Hydrogen in a hard sphere with a field gradient

In atomic units and without spin, H = ½p² − 1/r − 0.1(2z² − x² − y²) in the continuum ball r < 3, with ψ = 0 at its wall. Enclose E, the lowest level with L_z = 0 and odd parity in z. Levels are counted within that sector.

Bounds are rounded outwards (lower ones and floors down, upper ones up). Gaps come from the printed numbers.

Split off U = −0.1(2z² − x² − y²), which is at least −1.8 in the ball. The rest separates, and local energies bound its first levels:
level | orbital | at least | with U = −1.8
1 | 2p | 0.481 | −1.319
2 | 4f | 2.203 | 0.403
3 | 3p | 2.516 | 0.716
4 | 6h | 4.398 | 2.598

Try f = r(3 − r)Y(1, 0), where Y(ℓ, m) are normalized spherical harmonics with Condon–Shortley signs.
  (2z² − x² − y²)Y(1, 0) = r²[(4/5)Y(1, 0) + (6√21/35)Y(3, 0)], and ⟨r²⟩ = 15/4.
With ⟨½p²⟩ = 7/6 and ⟨1/r⟩ = 7/12, E ≤ 7/6 − 7/12 − 0.3 ≤ 0.284, and the variance is 0.4567. Temple's bound E ≥ ⟨H⟩ − variance/(ρ − ⟨H⟩) needs a floor ρ under level 2 but above ⟨H⟩, and 0.403 is one.

To raise it, replace U by sU − 1.8(1 − s), so that every level rises with s. A floor ρ for one level then stays valid at larger s. There, each negative root of (H − ρ)v = μ(H − ρ)²v in a basis gives a floor ρ + 1/μ for one of the levels below (Lehmann). With 56 polynomials, and each s chosen beforehand from their Ritz values:
s | floor used | new floors, from level 1 | seconds, given the matrices
1 | 2.598 for level 4 | 0.182, 1.855, 2.357 | 0.003
With ρ = 1.855 as the floor for level 2, the single function f gives about 0.2833 − 0.4567/1.572, so E ≥ −0.01.

Lehmann's lower bound is Temple's for the best mixture. Here it and Ritz's upper bound use polynomials in r, x, y and z that vanish at the wall, and Δ ≈ 1.67 is the distance to level 2.
degree | functions | Lehmann from 0.403 | Lehmann from 1.855 | Ritz | gap/Δ | seconds, given the matrices
2 | 1 | −3.6 | −0.01 | 0.29 | 0.18 | 0.003
3 | 2 | −0.26 | 0.180 | 0.230 | 0.030 | 0.003
4 | 4 | −0.05 | 0.1811 | 0.1905 | 0.0056 | 0.003
5 | 6 | 0.166 | 0.18201 | 0.18302 | 6.0e-4 | 0.004
6 | 9 | 0.1728 | 0.18209 | 0.18231 | 1.3e-4 | 0.003
8 | 16 | 0.18197 | 0.1821013 | 0.1821076 | 3.8e-6 | 0.004
10 | 25 | 0.18210507 | 0.182105686 | 0.182105773 | 5.2e-8 | 0.004

The best function has ⟨2z² − x² − y²⟩ ≈ 3.59 (f has 3.00), and its largest weights are 0.9734 on Y(1, 0), 0.0263 on Y(3, 0), 2.2e-4 on Y(5, 0) and 8.0e-7 on Y(7, 0) (uncertified).

Scaling the applied field:
factor | steps in s | level 2's floor before | after | lower | upper
0.1 | 0 | 2.023 | 2.023 | 0.45637 | 0.45638
0.3 | 1 | 1.663 | 2.120 | 0.40346 | 0.40347
0.7 | 1 | 0.943 | 1.976 | 0.28420 | 0.28421
1 | 1 | 0.403 | 1.855 | 0.18210 | 0.18211
1.3 | 2 | −0.137 | 1.730 | 0.06837 | 0.06838